Casimir inequalities for a spin-(½, 1, 5/2, ½) Heisenberg strip with four sites and one heptagon per cell

Each cell n ∈ ℤ has spins aₙ, bₙ, cₙ and dₙ of lengths ½, 1, 5/2 and ½ (ħ = 1), and

H = Σₙ [2 (aₙ·bₙ + aₙ·dₙ + dₙ·aₙ₊₁ + bₙ·cₙ) + cₙ·cₙ₊₁].

Bound the ground-state energy per cell, e, in exact rationals by adding angular momenta.

Bounds are rounded outwards (lower ones down, upper ones up), but a fraction's decimal after ≈ is rounded to the nearest. The gap and percentages come from the printed bounds.

Averaged over n, let x = ⟨aₙ·bₙ⟩, y = ⟨aₙ·dₙ + dₙ·aₙ₊₁⟩/2, z = ⟨bₙ·cₙ⟩ and u = ⟨cₙ·cₙ₊₁⟩, so that e = 2x + 4y + 2z + u. A block here is two groups of spins, with one coupling inside each and one between them. The pairs in a group of total length A add up to [A(A + 1) − Σs(s + 1)]/2, and groups of lengths A ≥ B have a scalar product in [−B(A + 1), AB]. A block's lowest level, averaged over its images under the lattice's symmetries, is a linear inequality on the means, and a linear program combines these.

Single bonds give x ≥ −1, y ≥ −3/4, z ≥ −7/2 and u ≥ −35/4, so e ≥ −2 − 3 − 7 − 35/4 = −83/4 = −20.75.

Blocks of three spins:
- b₁·(a₁ + c₁) ≥ −1×(3 + 1), so x + z ≥ −4 (the last optimum had −9/2).
- d₁·(a₁ + a₂) ≥ −½×(1 + 1), so y ≥ −1/2 (was −3/4).
- c₂·(c₁ + c₃) ≥ −5/2×(5 + 1), so u ≥ −15/2 (was −35/4).
Then e = 2(x + z) + 4y + u ≥ −8 − 2 − 15/2 = −35/2 = −17.5. An optimal point is x = −1/2, y = −1/2, z = −7/2, u = −15/2.

Blocks of four spins:
- a₂·(d₁ + b₂ + d₂) ≥ −½×(2 + 1), so x + 2y ≥ −3/2.
- c₂·(c₁ + b₂ + c₃) ≥ −5/2×(6 + 1), so z + 2u ≥ −35/2 (was −37/2).
Then e = (1/2)(x + 2y) + (3/2)(x + z) + 3y + (1/2)(z + 2u) ≥ −3/4 − 6 − 3/2 − 35/4 = −17. An optimal point is x = −1/2, y = −1/2, z = −7/2, u = −7. Such blocks of five or six gain nothing in x, y, z and u alone.

Bring in the uncoupled p = ⟨aₙ·cₙ⟩, q = ⟨aₙ·bₙ₊₁ + bₙ·aₙ₊₁⟩/2, r = ⟨bₙ·cₙ₊₁ + cₙ·bₙ₊₁⟩/2 and t = ⟨aₙ·aₙ₊₁⟩, which must cancel in the end:
- With a₁ + c₁ of length 2 or 3, 3 b₁·(a₁ + c₁) + a₁·c₁ is at least −9 − 7/4 = −43/4 or −12 + 5/4 = −43/4, so 3x + 3z + p ≥ −43/4.
- With a₁ + b₁ of length ½ or 3/2, −3 a₂·(a₁ + b₁) + a₁·b₁ is at least −3/4 − 1 = −7/4 or −9/4 + 1/2 = −7/4, so x − 3q − 3t ≥ −7/4.
- (a₁ + d₁ + a₂)² ≥ 3/4 (spin ½ or more) puts its three pairs' sum at or above (3/4 − 3×3/4)/2, so 2y + t ≥ −3/4.
- With b₂ + c₂ of length 3/2, 5/2 or 7/2, 5 (c₁ + c₃)·(b₂ + c₂) + 12 b₂·c₂ is at least −45 − 42 = −87, −75 − 12 = −87 or −105 + 30 = −75, so 6z + 5u + 5r ≥ −87/2.
- With a₁ + b₂ of length ½ or 3/2, −3 c₁·(a₁ + b₂) + 5 a₁·b₂ is at least −15/4 − 5 = −35/4 or −45/4 + 5/2 = −35/4, so −3p + 5q − 3r ≥ −35/4.
Then e = (62/111)(x + 2y) + (15/37)(3x + 3z + p) + (25/111)(x − 3q − 3t) + (170/111)y + (25/37)(2y + t) + (11/37)(z + 2u) + (3/37)(6z + 5u + 5r) + (5/37)(−3p + 5q − 3r) ≥ −31/37 − 645/148 − 175/444 − 85/111 − 75/148 − 385/74 − 261/74 − 175/148 = −1862/111 ≈ −16.7748. An optimal point is x = −1/2, y = −1/2, z = −2231/666, u = −2356/333, p = 355/444, q = 1/6, r = 1595/666, t = 1/4.

All two-group blocks of up to six among nine consecutive spins (ordered a₁, b₁, c₁, d₁, a₂, …), with 23 unknowns, give e ≥ −16.5321 from 22 inequalities, a separate certificate that is not printed. The uncoupled p, q, r and t were picked with hindsight, by trying subsets of the means in this program's certificate.

From above, take products of blocks in which two groups at full length are coupled to their least total spin. The projection theorem gives the moments, and a bond between blocks has their product. Periods of 1 and 2 cells were searched.
- Single spins, repeated every two cells: point a₁, c₁, b₂, d₂ up and b₁, d₁, a₂, c₂ down. Then x = −1/2, y = (2×1/4 − 2×1/4)/4 = 0, z = −5/2 and u = −25/4, so e ≤ −49/4 = −12.25.
- Pairs, repeated every two cells: couple c₁ with b₁ to total spin 3/2, pointing up, so that ⟨b₁·c₁⟩ = −7/2, ⟨cᶻ₁⟩ = 21/10 and ⟨bᶻ₁⟩ = −3/5; likewise c₂ with b₂, pointing down; couple d₁ with a₂ to a singlet, so that ⟨d₁·a₂⟩ = −3/4; likewise d₂ with a₃. Then x = 0, y = (−2×3/4 + 2×0)/4 = −3/8, z = −7/2 and u = −441/100, so e ≤ −1291/100 = −12.91.
- Up to five spins, repeated every two cells: couple a₁ + c₁ (spin 3) with b₁ to total spin 2, pointing up, so that ⟨a₁·b₁⟩ = −2/3, ⟨b₁·c₁⟩ = −10/3, ⟨aᶻ₁⟩ = 4/9, ⟨cᶻ₁⟩ = 20/9 and ⟨bᶻ₁⟩ = −2/3; couple d₁ + d₂ (spin 1) with a₂ to total spin ½, pointing down, so that, for example, ⟨d₁·a₂⟩ = −1/2, ⟨dᶻ₁⟩ = −1/3 and ⟨aᶻ₂⟩ = 1/6; couple c₂ with b₂ to total spin 3/2, pointing down, so that ⟨b₂·c₂⟩ = −7/2, ⟨cᶻ₂⟩ = −21/10 and ⟨bᶻ₂⟩ = 3/5. Then x = (−2/3 + 1/10)/2 = −17/60, y = (−2×1/2 − 2×4/27)/4 = −35/108, z = (−10/3 − 7/2)/2 = −41/12 and u = −14/3, so e ≤ −1804/135 ≈ −13.3630.

Numerically, weighted clusters of 9 spins certify e ≥ −16.752 (0.08 s for the best cluster tried), and a matrix-product state of bond dimension 32 certifies e ≤ −15.250 (2 s). The gap between the rational bounds −16.5321 (from all two-group blocks) and −1804/135 is 3.17, about 21% of |e| ≈ 15.250.

The matrix-product state has x = −0.375, y = −0.380, z = −3.214, u = −6.552, p = 0.554, q = 0.127, r = 2.178 and t = 0.098 (uncertified). Its excess over −1862/111, which includes its own error, is the sum of each inequality's slack times its multiplier:

inequality | slack | multiplier | product
x + 2y ≥ −3/2 | 0.365 | 62/111 | 0.204
3x + 3z + p ≥ −43/4 | 0.537 | 15/37 | 0.218
x − 3q − 3t ≥ −7/4 | 0.700 | 25/111 | 0.158
y ≥ −1/2 | 0.120 | 170/111 | 0.184
2y + t ≥ −3/4 | 0.088 | 25/37 | 0.059
z + 2u ≥ −35/2 | 1.182 | 11/37 | 0.351
6z + 5u + 5r ≥ −87/2 | 2.346 | 3/37 | 0.190
−3p + 5q − 3r ≥ −35/4 | 1.189 | 5/37 | 0.161

These products, from the rounded means, add up to 1.525.

With coupling J on the u bonds, e = 2x + 4y + 2z + Ju. Leaving out the uncoupled pairs, the inequalities above give:

J | optimal x, y, z, u | e ≥
0 to 4 | −1/2, −1/2, −7/2, −7 | −10 − 7J
4 to 8 | −1, −1/4, −5/2, −15/2 | −8 − (15/2)J